14 repelling beads joined by 15 springs into two beads bridged by strands of 5, 5 and 5 springs

Classical beads a to n move in a plane. Each of the springs ab, aj, an, bc, cd, de, ef, fg, fk, gh, hi, ij, kl, lm, mn has the energy r²/2, and each of the 91 pairs of beads adds 1/r, r being their distance. Springs can cross. Enclose the lowest energy E₀.

Bounds are rounded outwards (lower ones down, upper ones up), the best c down, and energies in other dimensions up. Unless stated otherwise, gaps come from the printed bounds.

For any w > 0, 1/r ≥ m(w) − wr²/2 with m = (3/2)w^(1/3), and equality at w = 1/r³. Giving each pair a weight w leaves Σ m(w) plus a quadratic form in the positions, with the matrix Ω = L − L(w), where L is the springs' graph Laplacian and L(w) that of the weights. So Ω ⪰ 0 proves E₀ ≥ Σ m(w).

Equal weights. The degrees are 3, 2, 2, 2, 2, 3, 2, 2, 2, 2, 2, 2, 2, 2, and det(λ − L) = λ(λ − 3)(λ² − 3λ + 1)²(λ² − 5λ + 2)(λ² − 5λ + 5)²(λ² − 6λ + 7). Its lowest nonzero root, 0.382, must cover the eigenvalue 14w of L(w), so w = 0.02728 (rounded down) and E₀ ≥ 41.09.

Paths. There are 15, 18, 21, 24, 13 pairs at graph distances D = 1, 2, 3, 4, 5. Try w = c/D³. By Cauchy–Schwarz a pair's r² is at most D times the sum of r² along a shortest path, so it loads each spring there by c/D², shared equally among such paths. The loads, divided by c, are
ab aj an ef fg fk: 1 + 3/4 + 5/9 + 7/16 + (13/3)/25 = 2.9164
bc de gh ij kl mn: 1 + 2/4 + 4/9 + 6/16 + (13/3)/25 = 2.4928
cd hi lm: 1 + 2/4 + 3/9 + 6/16 + (13/3)/25 = 2.3817
Loads up to 1 keep Ω ⪰ 0, so c ≈ 0.3429. The unrounded c gives m ≈ 1.0499, 0.5249, 0.3500, 0.2625, 0.2100 and E₀ ≥ 41.57. Testing Ω directly allows c = 0.4592, for 45.82.

Free weights. E is convex in the Gram matrix of the beads, so its minimum in 13 dimensions is easy to find, and its unrounded distances give the best w, here rounded down.
pairs | D | r | w | m | r in 2D
ab aj an ef fg fk | 1 | 1.529 | 0.279 | 0.9802 | 0.95–1.78
bc de gh ij kl mn | 1 | 1.411 | 0.356 | 1.0631 | 1.12–1.62
cd hi lm | 1 | 1.378 | 0.382 | 1.0884 | 1.14–1.59
ac ai am df fh fl | 2 | 2.788 | 0.0461 | 0.5378 | 2.07–3.21
bd ce gi hj km ln | 2 | 2.596 | 0.0571 | 0.5776 | 2.26–3.07
bj bn eg ek gk jn | 2 | 2.607 | 0.0564 | 0.5752 | 1.76–3.41
ad ah al cf fi fm | 3 | 3.642 | 0.0206 | 0.4112 | 3.21–4.33
be gj kn | 3 | 3.449 | 0.0243 | 0.4345 | 3.37–4.25
bi bm cj cn dg dk eh el gl hk in jm | 3 | 3.621 | 0.021 | 0.4138 | 2.31–4.54
ae ag ak bf fj fn | 4 | 4.011 | 0.0154 | 0.3732 | 4.33–5.06
bh bl cg ck dj dn ei em gm hn ik jl | 4 | 4.227 | 0.0132 | 0.3545 | 3.19–5.23
ci cm dh dl hl im | 4 | 4.267 | 0.0128 | 0.3509 | 2.64–5.26
af | 5 | 3.988 | 0.0157 | 0.3756 | 5.28
bg bk ej en gn jk | 5 | 4.323 | 0.0123 | 0.3463 | 4.18–5.45
ch cl di dm hm il | 5 | 4.484 | 0.011 | 0.3336 | 2.97–5.50
Ω has the diagonal 1.901, 1.062, 1.022, 1.022, 1.062, 1.901, 1.062, 1.022, 1.022, 1.062, 1.062, 1.022, 1.022, 1.062, and exact elimination finds only the positive pivots 1.90, 0.789, 0.524, 0.403, 0.272, 0.510, 0.576, 0.482, 0.212, 0.01, 0.140, 0.03, 0.01. So E₀ ≥ 47.45. Weights of 14 digits (0.02 s) give 47.50, and with the best of 150 descents in 2D,
47.50 ≤ E₀ ≤ 50.81.

Relative to the upper bound, the gap is 19% with equal weights, 18% with paths, 9.8% with the best c and 6.5% with free weights. The relaxed optimum spans 3 dimensions (numerically), with Σx² = 28.6, 25.0, 25.0 along its principal axes. The trial has Σx² = 40.9, 39.3. Of the gap, from unrounded values, 10.9% is the quadratic form Ω, and the tangents lose 89.1%, led by the rows of bi (15.1%), ab (14.8%) and bj (12.5%). The best energies found in 1D (71.25) and in 3D (47.51) obey the same bound.